Two-electron density-matrix bounds for nitrosyl fluoride (FNO), (14e, 10o)

The model geometry is Cs, with these bond lengths in Å: N–F 1.45; N–O 1.14. Angle: O–N–F 111°. H is the Coulomb Hamiltonian of 14 electrons in the 10 natural orbitals of a ¹A′ CASSCF/cc-pVDZ solution, with 5 inner orbitals (5 a′) kept full. This finite model is defined by its integrals in double precision, and its lower bounds say nothing about the continuum.

Orbitals (Cs labels; main atomic weights):
1 (a′): mainly s; O 2s 79%, N 2s 14%
2 (a′): σ(N–F, N–O); N 2s 53%, N 2p 19%
3 (a″): F 2pπ
4 (a′): in-plane π(N–O); O 2p 60%, N 2p 21%
5 (a′): σ(N–O); O 2p 53%, N 2p 42%
6 (a′): σ(N–F); F 2p 57%, O 2p 21%
7 (a″): π(N–O); O 2p 61%, N 2p 35%
8 (a″): π*(N–O); N 2p 57%, O 2p 37%
9 (a′): σ*(N–F); N 2p 52%, F 2p 26%
10 (a′): σ*(N–O); N 2p 36%, O 2p 29%, N 2s 15%

The determinant Φ with occupations |2222222000⟩ lies at −228.6282 hartree. E is H's lowest singlet eigenvalue, in millihartree (mEh) from there, and −E will be called the correlation energy. How closely does each positivity condition bound E, and what does it forbid?

Energy bounds are rounded outwards (lower ones down, upper ones up). The gaps and percentages that follow come from the printed numbers, and are rounded down where marked ≥.

⟨H⟩ is linear in the one- and two-electron density matrices (the moments), so its minimum under conditions that every state obeys is a lower bound, here certified in interval arithmetic. The minimizing moments are called the optimum. With annihilators a, occupations n = a†a and their total N, ⟨B†B⟩ ≥ 0 for any linear combination B of monomials aa (D), a†a† (Q) or a†a (G). For aaa (T1) or a†aa (T2), the three-electron terms cancel in ⟨B†B + BB†⟩ ≥ 0. The moments are spin-invariant, and obey the sum rules ⟨X(N − 14)⟩ = ⟨XS_z⟩ = 0 for X = 1 or a†a. So the 14 electrons form 28 singlet and 63 triplet pairs, and the 6 holes 6 and 9. The 1,391 distinct moments fill blocks of these sizes.
operators | A′ | A″
D, Q, spin 0 | 34 | 21
D, Q, spin 1 | 24 | 21
G, spin 0 | 58 | 42
G, spin 1 | 58 | 42
T1, spin 1/2 | 175 | 155
T1, spin 3/2 | 56 | 64
T2, spin 1/2 | 532 | 468
T2, spin 3/2 | 231 | 219

H couples Φ by V = 195 mEh to a function with occupations |2222220200⟩ that lies Δ = 913 above it, so those two alone reach about Δ/2 − √(V² + Δ²/4) = −40. Full CI (2,528 ¹A′ functions) gives a state Ψ with the leading weights |2222222000⟩ 0.908, |2222220200⟩ 0.020, |2222202020⟩ 0.019, |2222121101⟩ 0.0093, |2221221110⟩ 0.0088, |2212212110⟩ 0.0084 and occupations 1.998, 1.993, 1.987, 1.978, 1.976, 1.943, 1.932, 0.087, 0.079, 0.026. Ψ proves E ≤ −174.154 and is numerically exact, so a lower bound's gap to that is its own slack. Among cheaper upper bounds, CISD (136 functions) gives −157.5, CISDT (604 functions) gives −165.6 and CISDTQ (1,528 functions) gives −173.49.

In the ladder, Pauli caps each spin orbital at one electron. An eigenvalue is the least value of a condition's mean square over B with coefficients of norm 1, and the last column has those below −10⁻⁵ of the next two conditions, at each optimum.
conditions | E ≥ | gap | gap over −E | seconds | eigenvalues
D | −22499 | 22324.846 | 12819% | 2.3 | Q −6.0, G −42
D+Pauli | −16186 | 16011.846 | 9194% | 1.7 | Q −1.0, G −12
DQ | −886 | 711.846 | 409% | 1.9 | G −1.2, T1 −0.28
DG | −247.4 | 73.246 | 42% | 2.8 | Q −0.12, T1 −0.10
DQG | −188.55 | 14.396 | 8.3% | 3.5 | T1 −0.0048, T2 −0.0093
DQG+T1 | −186.45 | 12.296 | 7.1% | 8.3 | T2 −0.0051
DQG+T2 | −175.070 | 0.916 | 0.53% | 80 | –
DQG+T1+T2 | −175.070 | 0.916 | 0.53% | 88 | –

D alone lets orbital 6 [σ(N–F)] hold 4.36 electrons, and Pauli closes 28% of the D gap.

The D+Pauli optimum violates Q, for example on orbital 3 [F 2pπ]. For B = a†₃↑a†₃↓, B†B = (1−n₃↑)(1−n₃↓) = 1 − n₃↑ − n₃↓ + n₃↑n₃↓ has the mean 0.001 in Ψ, but −0.925 in that optimum. In all, Q closes 96% of the D+Pauli gap. Imposing this inequality alone gives E ≥ −15604, or 3.8% of the gain from Q.

The DQ optimum violates G, for example on orbitals 5 [σ(N–O)], 7 [π(N–O)], 8 [π*(N–O)] and 10 [σ*(N–O)]. Take B₁ = a†₈↑a₇↑, B₂ = a†₇↓a₈↓ and B₃ = a†₅↑a₁₀↑.
rounded mean of | Ψ | DQ
B₁†B₁ = n₇↑(1−n₈↑) = n₇↑ − n₇↑n₈↑ | 0.955 | 0.787
B₂†B₂ = (1−n₇↓)n₈↓ = n₈↓ − n₇↓n₈↓ | 0.033 | 0.145
B₃†B₃ = (1−n₅↑)n₁₀↑ = n₁₀↑ − n₅↑n₁₀↑ | 0.011 | 0.126
B₁†B₂ = a†₇↑a₈↑a†₇↓a₈↓ = a†₇↑a†₇↓a₈↓a₈↑ | −0.141 | −0.333
B₁†B₃ = a†₇↑a₈↑a†₅↑a₁₀↑ = −a†₅↑a†₇↑a₁₀↑a₈↑ | 0.042 | 0.306
B₂†B₃ = a†₈↓a₇↓a†₅↑a₁₀↑ = −a†₅↑a†₈↓a₁₀↑a₇↓ | −0.012 | 0.008
For B = B₁ + B₂ − B₃, the last column gives ⟨B†B⟩ = 0.787 + 0.145 + 0.126 − 2×0.333 − 2×0.306 − 2×0.008 = −0.236, against 0.657 in Ψ. In all, G closes 98% of the DQ gap. Imposing this 3×3 block alone gives E ≥ −866, or 2.9% of the gain from G. All of G on these 4 orbitals gives E ≥ −754, or 19% of that gain.

Q closes 80% of the DG gap. Its eigenvalue −0.12 at that optimum belongs to B = 0.44 a†₂↑a†₂↓ + 0.38 a†₆↑a†₆↓ + 0.38 a†₇↑a†₇↓ + 0.35 a†₄↑a†₄↓ + 0.32 a†₃↑a†₃↓ + …

The DQG optimum violates T1, for example on orbitals 4 [in-plane π(N–O)], 6 [σ(N–F)] and 9 [σ*(N–F)]. Take B₁ = a₆↓a₆↑a₄↑ and B₂ = a₉↓a₉↑a₄↑ (braces are anticommutators).
rounded mean of | Ψ | DQG
{B₁†, B₁} = n₄↑n₆↑n₆↓ + (1−n₄↑)(1−n₆↑)(1−n₆↓) = 1 − n₄↑ − n₆↑ − n₆↓ + n₄↑n₆↑ + n₄↑n₆↓ + n₆↑n₆↓ | 0.9541 | 0.9530
{B₂†, B₂} = n₄↑n₉↑n₉↓ + (1−n₄↑)(1−n₉↑)(1−n₉↓) | 0.0237 | 0.0215
{B₁†, B₂} = [n₄↑ + (1−n₄↑)]a†₆↑a†₆↓a₉↓a₉↑ = a†₆↑a†₆↓a₉↓a₉↑ | −0.1376 | −0.1472
In the last column the cross term's size exceeds the Cauchy–Schwarz limit √(0.9530×0.0215) = 0.1431. For B = B₁ + 6B₂, ⟨B†B + BB†⟩ = 0.9530 + 36×0.0215 − 12×0.1472 = −0.0394, against 0.1561 in Ψ. In all, T1 closes 15% of the DQG gap. Imposing this 2×2 block alone gives E ≥ −188.53, or 1.0% of the gain from T1. All of T1 on these 3 orbitals gives E ≥ −188.50, or 2.4% of that gain.

The DQG optimum violates T2, for example on orbitals 4 [in-plane π(N–O)], 6 [σ(N–F)] and 9 [σ*(N–F)]. Take B₁ = a†₉↓a₆↑a₄↑ and B₂ = a†₆↓a₉↑a₄↑.
rounded mean of | Ψ | DQG
{B₁†, B₁} = n₄↑n₆↑(1−n₉↓) + (1−n₄↑)(1−n₆↑)n₉↓ = n₉↓ + n₄↑n₆↑ − n₄↑n₉↓ − n₆↑n₉↓ | 0.9463 | 0.9489
{B₂†, B₂} = n₄↑(1−n₆↓)n₉↑ + (1−n₄↑)n₆↓(1−n₉↑) | 0.0226 | 0.0220
{B₁†, B₂} = −[n₄↑ + (1−n₄↑)]a†₆↑a†₆↓a₉↓a₉↑ = −a†₆↑a†₆↓a₉↓a₉↑ | 0.1376 | 0.1472
In the last column the cross term's size exceeds the Cauchy–Schwarz limit √(0.9489×0.0220) = 0.1445. For B = B₁ − 6B₂, ⟨B†B + BB†⟩ = 0.9489 + 36×0.0220 − 12×0.1472 = −0.0255, against 0.1087 in Ψ. In all, T2 closes 94% of the DQG gap. Imposing this 2×2 block alone gains next to nothing. All of T2 on these 3 orbitals gives E ≥ −188.48, or 0.5% of the gain from T2.

The DQG+T1 optimum violates T2, for example on orbitals 5 [σ(N–O)], 7 [π(N–O)], 8 [π*(N–O)] and 10 [σ*(N–O)]. Take B₁ = a†₈↓a₁₀↑a₇↑ and B₂ = a†₁₀↓a₁₀↑a₅↑.
rounded mean of | Ψ | DQG+T1
{B₁†, B₁} = n₇↑(1−n₈↓)n₁₀↑ + (1−n₇↑)n₈↓(1−n₁₀↑) = n₈↓ − n₇↑n₈↓ + n₇↑n₁₀↑ − n₈↓n₁₀↑ | 0.0287 | 0.0320
{B₂†, B₂} = n₅↑n₁₀↑(1−n₁₀↓) + (1−n₅↑)(1−n₁₀↑)n₁₀↓ | 0.0012 | 0.0001
{B₁†, B₂} = −[n₁₀↑ + (1−n₁₀↑)]a†₇↑a†₁₀↓a₈↓a₅↑ = −a†₇↑a†₁₀↓a₈↓a₅↑ | −0.0029 | −0.0038
In the last column the cross term's size exceeds the Cauchy–Schwarz limit √(0.0320×0.0001) = 0.0018. For B = B₁ + 6B₂, ⟨B†B + BB†⟩ = 0.0320 + 36×0.0001 − 12×0.0038 = −0.0100, against 0.0371 in Ψ. In all, T2 closes 93% of the DQG+T1 gap. Imposing this 2×2 block alone gives E ≥ −186.42, or 0.3% of the gain from T2. All of T2 on these 4 orbitals gives E ≥ −186.32, or 1.1% of that gain.

The optima's moments, here and above, are uncertified. In this selection, n with no arrow counts both spins, and S is an orbital's spin.
rounded mean of | Ψ | DQG+T1+T2 | DQG+T1 | DQG | DQ
n₁ | 1.998 | 1.998 | 1.997 | 1.997 | 1.992
n₂ | 1.993 | 1.993 | 1.990 | 1.990 | 1.926
n₃ | 1.987 | 1.987 | 1.984 | 1.985 | 1.942
n₄ | 1.978 | 1.977 | 1.974 | 1.973 | 1.715
n₅ | 1.976 | 1.975 | 1.973 | 1.972 | 1.742
n₆ | 1.943 | 1.942 | 1.935 | 1.935 | 1.874
n₇ | 1.932 | 1.931 | 1.925 | 1.924 | 1.710
n₈ | 0.087 | 0.089 | 0.109 | 0.112 | 0.426
n₉ | 0.079 | 0.080 | 0.083 | 0.082 | 0.391
n₁₀ | 0.026 | 0.027 | 0.030 | 0.031 | 0.282
a†₈↑a†₈↓a₇↓a₇↑ | −0.141 | −0.142 | −0.153 | −0.156 | −0.333
a†₉↑a†₉↓a₆↓a₆↑ | −0.138 | −0.138 | −0.144 | −0.147 | −0.169
a†₁₀↑a†₁₀↓a₅↓a₅↑ | −0.061 | −0.062 | −0.069 | −0.071 | −0.274
S₇·S₈ | −0.015 | −0.015 | −0.015 | −0.014 | 0.000
S₅·S₁₀ | −0.011 | −0.011 | −0.011 | −0.011 | −0.004

So −175.070 ≤ E ≤ −174.154. CISD provably holds at least 157.5/188.55 ≥ 83.5% of the correlation energy by DQG, and 157.5/175.070 ≥ 89.9% by DQG+T1+T2.